Lehmann's bounds on two ¹A₁ levels of two electrons on charges 1/2, 3/2, 1/2, 1/2 and 1/2 (centred tetrahedron, R = 2.5 bohr)

Two electrons move in the continuum around fixed point charges: X(2), X(3), X(4) and X(5) form a regular tetrahedron, at a distance R from X(1) at its centre, where R = 2.5. In atomic units Ĥ = h₁ + h₂ + 1/r₁₂, with h = −∇²/2 − (1/2)/r_X(1) − (3/2)/r_X(2) − (1/2)/r_X(3) − (1/2)/r_X(4) − (1/2)/r_X(5). Energies omit the Coulomb energy among the centres, 3·(1/4)/2.5 + (3/4)/2.5 + 3·(1/4)/4.082 + 3·(3/4)/4.082 ≈ 1.335. The point group is C3v, with X(1) at (0, 0, 0.71), X(2) at (0, 0, −1.79) and X(3) at (2.36, 0, 1.55) and the others placed by symmetry. In the sector ¹A₁ (totally symmetric), the levels are E₀ ≤ E₁ ≤ …, with each multiplet counted once. Enclose the lowest few together.

Energy bounds are rounded outwards (lower ones and ρ down, upper ones up), and certified gaps are rounded up. The height above E₀ and its percentage come from the printed bounds.

The states of h below −0.311 are counted by the eigenvalues above 1 of its Birman–Schwinger kernel. Expanding that in 1425 Sturmians, with a bound on the rest, shows that eigenvalue number 28 is at most 0.955, so there are only 27: 10×a₁ + 8×e + a₂. Gaussian orbitals |i⟩ approximate those, and 2×e + 3×a₁ more allow for correlation. Bounds on their residuals prove h ≥ Σ eᵢ|i⟩⟨i| − 0.311(1 − P), where P projects on all 34. These are the main ones used below, with their radius about the centre of charge, their mean inverse distance from each kind of centre (which shows where they sit) and their e:

orbital | √⟨r²⟩ | ⟨1/r_X(1)⟩ | ⟨1/r_X(2)⟩ | ⟨1/r_X(3)⟩ | e
1a₁ | 2.01 | 0.44 | 1.46 | 0.25 | −1.7059
2a₁ | 2.21 | 0.74 | 0.45 | 0.40 | −1.1369
3a₁ | 3.74 | 0.41 | 0.36 | 0.29 | −0.7114
4a₁ | 3.7 | 0.33 | 0.40 | 0.27 | −0.6646
5a₁ | 4.5 | 0.34 | 0.33 | 0.24 | −0.5624
6a₁ | 5.7 | 0.24 | 0.22 | 0.25 | −0.4259

Without repulsion a configuration has its bare energy, the sum of its e. A state with an electron outside P is only known to lie above −1.7059 − 0.311 = −2.0169, a ceiling on every bound from these orbitals. Bazley's projection restores part of the repulsion: by Cauchy–Schwarz, 1/r₁₂ is at least the operator that is (Q r₁₂ Q)⁻¹ on a set Q of configurations and 0 elsewhere, so that replacement lowers every level.

Alone in Q, a configuration is lifted by 1/⟨r₁₂⟩, which is less than its true ⟨1/r₁₂⟩, while the others stay at their bare energies. The lowest few are:

sector | configuration | bare | ⟨r₁₂⟩ | bare + 1/⟨r₁₂⟩ | ⟨1/r₁₂⟩
¹A₁ | (1a₁)² | −1.7059 − 1.7059 = −3.4118 | 1.511 | −2.75 | 0.911
¹A₁ | 1a₁ 2a₁ | −1.7059 − 1.1369 = −2.8428 | 2.967 | −2.51 | 0.461
¹A₁ | 1a₁ 3a₁ | −1.7059 − 0.7114 = −2.4173 | 3.766 | −2.15 | 0.385
¹A₁ | 1a₁ 4a₁ | −1.7059 − 0.6646 = −2.3705 | 3.883 | −2.11 | 0.366
¹A₁ | (2a₁)² | −1.1369 − 1.1369 = −2.2738 | 2.701 | −1.90 | 0.491
¹A₁ | 1a₁ 5a₁ | −1.7059 − 0.5624 = −2.2683 | 4.186 | −2.03 | 0.317
¹A₁ | 1a₁ 6a₁ | −1.7059 − 0.4259 = −2.1318 | 6.257 | −1.97 | 0.223

That projection supplies a ρ ≤ Eₙ. Take the lowest n Ritz functions ψ of K correlated Gaussians, with upper bounds λ and residuals r = (Ĥ − λ)ψ. If their matrix of (Ĥ − x)(Ĥ − ρ) has k negative eigenvalues, then at least k levels lie between x and ρ, so Eₙ₋ₖ > x. That is Lehmann's bound. Even with half its kinetic energy, h is certified to stay above −3.3. So with T the electrons' kinetic energy and any s > 0, Ĥ + c ≥ (T + s)/2 for c = 6.6 + s/2. Dividing the product by Ĥ + c gives a weighted bound, in which (ρ + c)μ takes the place of ‖r‖² when x is near λ, for a certified μ ≥ 2⟨r|(T + s)⁻¹|r⟩. For comparison, "one by one" estimates the gap from applying that to single functions from the top down, each taking as its ρ the better of the result for the level above and Bazley's bound on it.

¹A₁ has 13·14/2 (a₁⊗a₁) + 10·11/2 (e⊗e) + 1·2/2 (a₂⊗a₂) = 147 configurations. With Q made from the lowest orbitals:

orbitals | size of Q | E₀ ≥ | E₁ ≥ | E₂ ≥
1 | 1 | −2.8428 | −2.7501 | −2.4173
2 | 3 | −2.7560 | −2.4612 | −2.4173
4 | 4 | −2.7545 | −2.4605 | −2.4173
5 | 7 | −2.7504 | −2.4579 | −2.3705
8 | 13 | −2.7434 | −2.4519 | −2.2683
13 | 25 | −2.7406 | −2.4494 | −2.1318
19 | 49 | −2.7384 | −2.4479 | −2.1233
27 | 92 | −2.7365 | −2.4462 | −2.1229
30 | 112 | −2.7324 | −2.4437 | −2.1184
34 | 147 | −2.7111 | −2.4315 | −2.1173

Take n = 2, ρ = −2.118, s = 2 and c = 7.6. In brackets is each Ritz value's gap to its weighted lower bound, with both rounded outwards:

K | λ₀ | λ₁ | seconds
4 | −2.627 (1.316) | −2.347 (1.105) | 0.5
8 | −2.664 (0.402) | −2.381 (0.582) | 1.0
16 | −2.678 (0.087) | −2.400 (0.232) | 2.5
32 | −2.682 (0.019) | −2.405 (0.047) | 6.3
64 | −2.6828 (0.0025) | −2.4069 (0.0068) | 23
128 | −2.68297 (0.00031) | −2.40713 (0.00081) | 88

At K = 128, the certified gaps compare with the estimates from the matrix's diagonal alone:

level | ‖r‖²/(ρ − λ) | unweighted gap | μ(ρ + c)/(ρ − λ) | weighted gap | one by one
E₀ | 0.0672/0.56497 ≈ 0.12 | 0.13 | 3.03×10⁻⁵·5.482/0.56497 ≈ 0.00029 | 0.00031 | 0.00057
E₁ | 0.0714/0.28913 ≈ 0.25 | 0.25 | 4.24×10⁻⁵·5.482/0.28913 ≈ 0.00080 | 0.00081 | 0.00080

level | leading configurations (uncertified) | best enclosure | height above E₀
E₀ | (1a₁)² 72%, 1a₁ 2a₁ 23% | [−2.68328, −2.68297] | —
E₁ | 1a₁ 2a₁ 62%, (1a₁)² 18% | [−2.40794, −2.40713] | [0.27503, 0.27615] (±0.20%)